The best order of 6 unequal inverse-square repellers in a quartic well

6 classical particles move on the x axis: 1 of kind A (charge q = 2, trap energy 0.5x⁴), 2 of kind B (charge q = 3, trap energy 0.75x⁴), 1 of kind C (charge q = 6, trap energy 1.5x⁴) and 2 of kind D (charge q = 9, trap energy 2.25x⁴). A pair at distance r adds qq′/r². Find the order in the ground state, and enclose its energy E₀.

Bounds, including the cost of other orders, are rounded outwards (lower ones down, upper ones up), and the closest rival's energy down and its slack up. Percentages come from the printed bounds.

In a fixed order each pair energy is convex in x′ − x, so it lies above its tangent at trial positions, a constant force 2qq′/r³. The particles then decouple. With G the net force on one from the others, minimizing qx⁴/4 − Gx gives E ≥ E_trial − Σ [qx⁴/4 − Gx + ¾(G⁴/q)^(1/3)] for that whole order. Take ADCBDB at −2.659, −1.643, −0.443, 0.462, 1.473, 2.537. For each later particle, a row gives the distance, the pair energy and the force on that particle.
A₁ | 1.016, 17.43753, 34.326 | 2.216, 2.44367, 2.205 | 3.121, 0.61598, 0.395 | 4.132, 1.05427, 0.51 | 5.196, 0.22224, 0.086
D₂ | 1.2, 37.5, 62.5 | 2.105, 6.0934, 5.789 | 3.116, 8.34238, 5.355 | 4.18, 1.54529, 0.739
C₃ | 0.905, 21.97735, 48.569 | 1.916, 14.70966, 15.355 | 2.98, 2.02694, 1.36
B₄ | 1.011, 26.41566, 52.256 | 2.075, 2.09029, 2.015
D₅ | 1.064, 23.84957, 44.83
particle | G | qx³ | slack
A₁ | −37.522 | −37.6 | 7.1×10⁻⁵
D₂ | −40.057 | −39.917 | 0.00013
C₃ | −0.579 | −0.522 | 0.00045
B₄ | 0.482 | 0.296 | 0.0080
D₅ | 28.646 | 28.764 | 0.00012
B₆ | 49.03 | 48.987 | 1.6×10⁻⁵
The rows' pair energies sum to 21.77369 + 53.48107 + 38.71395 + 28.50595 + 23.84957, and the trap adds 83.14470. The minimum for ADCBDB is therefore in [249.4601, 249.4690].

trial for ADCBDB | lower | upper | gap/E₀
equal spacing 1 from −2.5, matched to the equilibrium | 83 | 256 | 69%
equilibrium rounded to 0.1 | 245.6 | 250.3 | 1.9%
equilibrium rounded to 0.01 | 249.19 | 249.48 | 0.12%
equilibrium rounded to 0.001 | 249.4601 | 249.4690 | 0.0036%

The closest rival, ADBCDB, taken at −2.656, −1.642, −0.634, 0.27, 1.474, 2.54, has the unbalanced forces −0.063, 0.105, −0.117, 0.064, 0.109, −0.119, so it can't go below its energy less its slack, 249.589 − 0.004 = 249.585. Certifying all 90 orders (up to reflection) at their equilibria, in interval arithmetic, took 0.1 s. The table has the lowest 14 and the highest two.
rank | order | spacings | E, at least
1 | ADCBDB | 1.02, 1.20, 0.91, 1.01, 1.06 | 249.4688
2 | ADBCDB | 1.01, 1.01, 0.90, 1.20, 1.07 | 249.589
3 | ACDBDB | 0.89, 1.20, 1.04, 1.03, 1.07 | 249.869
4 | ABDCDB | 0.72, 1.01, 1.24, 1.23, 1.07 | 250.057
5 | ADBDCB | 1.02, 1.02, 1.03, 1.20, 0.94 | 250.395
6 | BDACDB | 1.06, 0.92, 0.82, 1.20, 1.07 | 250.51
7 | ADCDBB | 1.02, 1.22, 1.23, 1.00, 0.76 | 250.94
8 | BCDADB | 0.94, 1.20, 0.95, 0.94, 1.07 | 251.20
9 | BADCDB | 0.69, 0.91, 1.23, 1.22, 1.07 | 251.67
10 | ADDBCB | 1.02, 1.35, 1.02, 0.89, 0.93 | 251.70
11 | ACBDDB | 0.88, 0.89, 1.02, 1.36, 1.07 | 251.71
12 | ABDDCB | 0.72, 1.01, 1.39, 1.22, 0.95 | 251.78
13 | ABCDDB | 0.71, 0.89, 1.22, 1.37, 1.07 | 252.13
14 | ACDDBB | 0.89, 1.21, 1.39, 1.01, 0.77 | 252.26
89 | DBBACD | 0.96, 0.69, 0.62, 0.76, 1.15 | 266.52
90 | DBABCD | 0.95, 0.62, 0.62, 0.85, 1.16 | 266.93
The first equilibrium's energy is at most 249.4689. So 249.4688 ≤ E₀ ≤ 249.4689, and the ground state is ADCBDB. Any inequivalent order costs at least 0.12 more, about 0.048% of E₀.